Ground-state bootstrap of a loop of five Josephson junctions

Superconducting islands 1, 2, 3 and 4 and the ground, 0, are joined by the junctions 1–2, 1–3, 2–0 (area 0.5), 3–4 (area 0.5) and 4–0 (area 0.5). A junction of the default area, 1, has capacitance C and Josephson energy 10, in units of e²/2C. H = 4nᵀc⁻¹n + V, where c is the capacitance matrix in units of C, nⱼ = −i ∂/∂φⱼ counts Cooper pairs, with no cut-off, and
  V = −5 cos φ₂ − 5 cos φ₄ − 10 cos(φ₁ − φ₃) − 10 cos(φ₁ − φ₂) − 5 cos(φ₃ − φ₄).
Bound the ground energy E₀ on both sides.

Bounds, including derived ones, are rounded outwards (lower ones down, upper ones up). Gaps and growth factors come from the printed numbers.

Here c = [2, −1, −1, 0; −1, 1.5, 0, 0; −1, 0, 1.5, −0.5; 0, 0, −0.5, 1], so the charging energy is 7.5n₁² + 10n₁n₂ + 12n₁n₃ + 6n₁n₄ + 6n₂² + 8n₂n₃ + 4n₂n₄ + 8n₃² + 8n₃n₄ + 6n₄². The ground state is invariant under (φ₁, φ₂, φ₃, φ₄) → (−φ₁, −φ₂, −φ₃, −φ₄). For an angle θ, write i[H, θ] = 2κm with [θ, m] = i, and V′ = i[m, V]. The stationarity of m sin tθ is the recursion 2κt⟨m cos tθ m⟩ = ⟨V′ sin tθ⟩ − ½κt³⟨cos tθ⟩. For instance, at t = 1:
  θ = φ₁ − φ₃: κ = 3.5, m = (3n₁ + 2n₂ − 4n₃ − 2n₄)/7, V′ = (10 sin φ₂ − 10 sin φ₄ + 70 sin(φ₁ − φ₃) + 10 sin(φ₁ − φ₂) − 10 sin(φ₃ − φ₄))/7
    ⟨m cos θ m⟩ = (140 + 20⟨cos(φ₁ − φ₄)⟩ − 49⟨cos(φ₁ − φ₃)⟩ + 20⟨cos(φ₂ − φ₃)⟩ − 20⟨cos(φ₁ + φ₂ − φ₃)⟩ + 20⟨cos(φ₁ − φ₃ + φ₄)⟩ − 20⟨cos(φ₁ − φ₃ − φ₄)⟩ + 20⟨cos(φ₁ − φ₂ − φ₃)⟩ − 140⟨cos(2φ₁ − 2φ₃)⟩ − 20⟨cos(2φ₁ − φ₂ − φ₃)⟩ − 20⟨cos(φ₁ − 2φ₃ + φ₄)⟩)/196
  θ = φ₁ − φ₂: κ = 3.5, m = (5n₁ − 2n₂ + 4n₃ + 2n₄)/7, V′ = (−10 sin φ₂ + 10 sin φ₄ + 10 sin(φ₁ − φ₃) + 70 sin(φ₁ − φ₂) + 10 sin(φ₃ − φ₄))/7
    ⟨m cos θ m⟩ = (140 + 20⟨cos φ₁⟩ − 49⟨cos(φ₁ − φ₂)⟩ + 20⟨cos(φ₂ − φ₃)⟩ − 20⟨cos(φ₁ − φ₂ + φ₄)⟩ + 20⟨cos(φ₁ − φ₂ − φ₄)⟩ − 20⟨cos(φ₁ − 2φ₂)⟩ − 20⟨cos(2φ₁ − φ₂ − φ₃)⟩ − 140⟨cos(2φ₁ − 2φ₂)⟩ − 20⟨cos(φ₁ − φ₂ + φ₃ − φ₄)⟩ + 20⟨cos(φ₁ − φ₂ − φ₃ + φ₄)⟩)/196

For a real periodic F, H is the local energy ε = (H exp F)/exp F plus a positive form in the operators ∂ⱼ − ∂ⱼF. Take
  F = 0.5 cos φ₂ + 0.5 cos φ₄ + 1.1 cos(φ₁ − φ₃) + 1.1 cos(φ₁ − φ₂) + 0.5 cos(φ₃ − φ₄)
  ∂₁F = −1.1 sin(φ₁ − φ₃) − 1.1 sin(φ₁ − φ₂)
  ∂₂F = −0.5 sin φ₂ + 1.1 sin(φ₁ − φ₂)
  ∂₃F = 1.1 sin(φ₁ − φ₃) − 0.5 sin(φ₃ − φ₄)
  ∂₄F = −0.5 sin φ₄ + 0.5 sin(φ₃ − φ₄)
  ε = −6.485 − 0.55 cos φ₁ − 2 cos φ₂ − 0.5 cos φ₃ − 2 cos φ₄ − 0.55 cos(φ₁ − φ₄) − 6.15 cos(φ₁ − φ₃) − 6.15 cos(φ₁ − φ₂) + 0.75 cos 2φ₂ + 0.5 cos(φ₂ + φ₄) − 0.5 cos(φ₂ − φ₄) − 0.605 cos(φ₂ − φ₃) − 2 cos(φ₃ − φ₄) + 0.75 cos 2φ₄ + 0.55 cos(φ₁ + φ₂ − φ₃) − 0.55 cos(φ₁ − φ₃ + φ₄) + 0.55 cos(φ₁ − φ₃ − φ₄) + 0.55 cos(φ₁ − φ₂ + φ₄) − 0.55 cos(φ₁ − φ₂ − φ₄) − 0.55 cos(φ₁ − φ₂ − φ₃) + 0.55 cos(φ₁ − 2φ₂) + 0.5 cos(φ₂ + φ₃ − φ₄) − 0.5 cos(φ₂ − φ₃ + φ₄) + 0.5 cos(φ₃ − 2φ₄) + 2.1175 cos(2φ₁ − 2φ₃) + 0.605 cos(2φ₁ − φ₂ − φ₃) + 2.1175 cos(2φ₁ − 2φ₂) + 0.55 cos(φ₁ − 2φ₃ + φ₄) + 0.55 cos(φ₁ − φ₂ + φ₃ − φ₄) − 0.55 cos(φ₁ − φ₂ − φ₃ + φ₄) + 0.75 cos(2φ₃ − 2φ₄)
A sum of squares proves ε ≥ −20.9, so E₀ ≥ −20.9.

At level L, an operator O combines products of up to L of V's exponentials, and of up to L − 1 with one nⱼ. Every state has ⟨O†O⟩ ≥ 0, and the ground state is stationary and has ⟨O†[H, O]⟩ ≥ 0 too. The least and greatest ⟨H⟩ that they allow bound E₀, by exactly checked semidefinite duals. The gap is from the lower bound to the best trial energy, relative to the zero-point energy, E₀ − min V ≈ 16.5.

L | operators | lower, from ⟨O†O⟩ alone | lower | upper | gap | seconds
1 | 15 | −20.6 | −20.1 | none | 0.099 | 0.2
2 | 105 | −18.66 | −18.538 | −10.6 | 0.0041 | 170

Trial states give E₀ ≤ −10.0 (a product state) and E₀ ≤ −18.470 (all |nⱼ| ≤ 6). With constraints left out at level 2:

restriction | lower | distance from the best trial energy grows by
no exponential multiplies an nⱼ | −18.90 | ×6.3
only multiples of one term's angle | −18.59 | ×1.8
no product of two exponentials | −18.78 | ×4.6

The constraints bound other means too. The last two columns are uncertified.

mean of | certified at level 2, with ⟨H⟩ ≤ the trial energy | an optimum of ⟨O†O⟩ ≥ 0 at level 1 | product state
cos(φ₁ − φ₂) | [0.790, 0.804] | 0.80 | 0.55
cos(φ₁ − φ₃) | [0.790, 0.804] | 0.80 | 0.50

With a flux phase of π on junction 3–4 instead, level 2 and a trial state put E₀ in [−15.658, −15.609], higher by at least 2.81. Second-order perturbation theory gives −34.8, which is provably too low. The harmonic approximation min V + ½Σω, with min V ≈ −35 and ω ≈ 8.94, 8.94, 8.94, 8.94, gives −17.12, which is provably too high.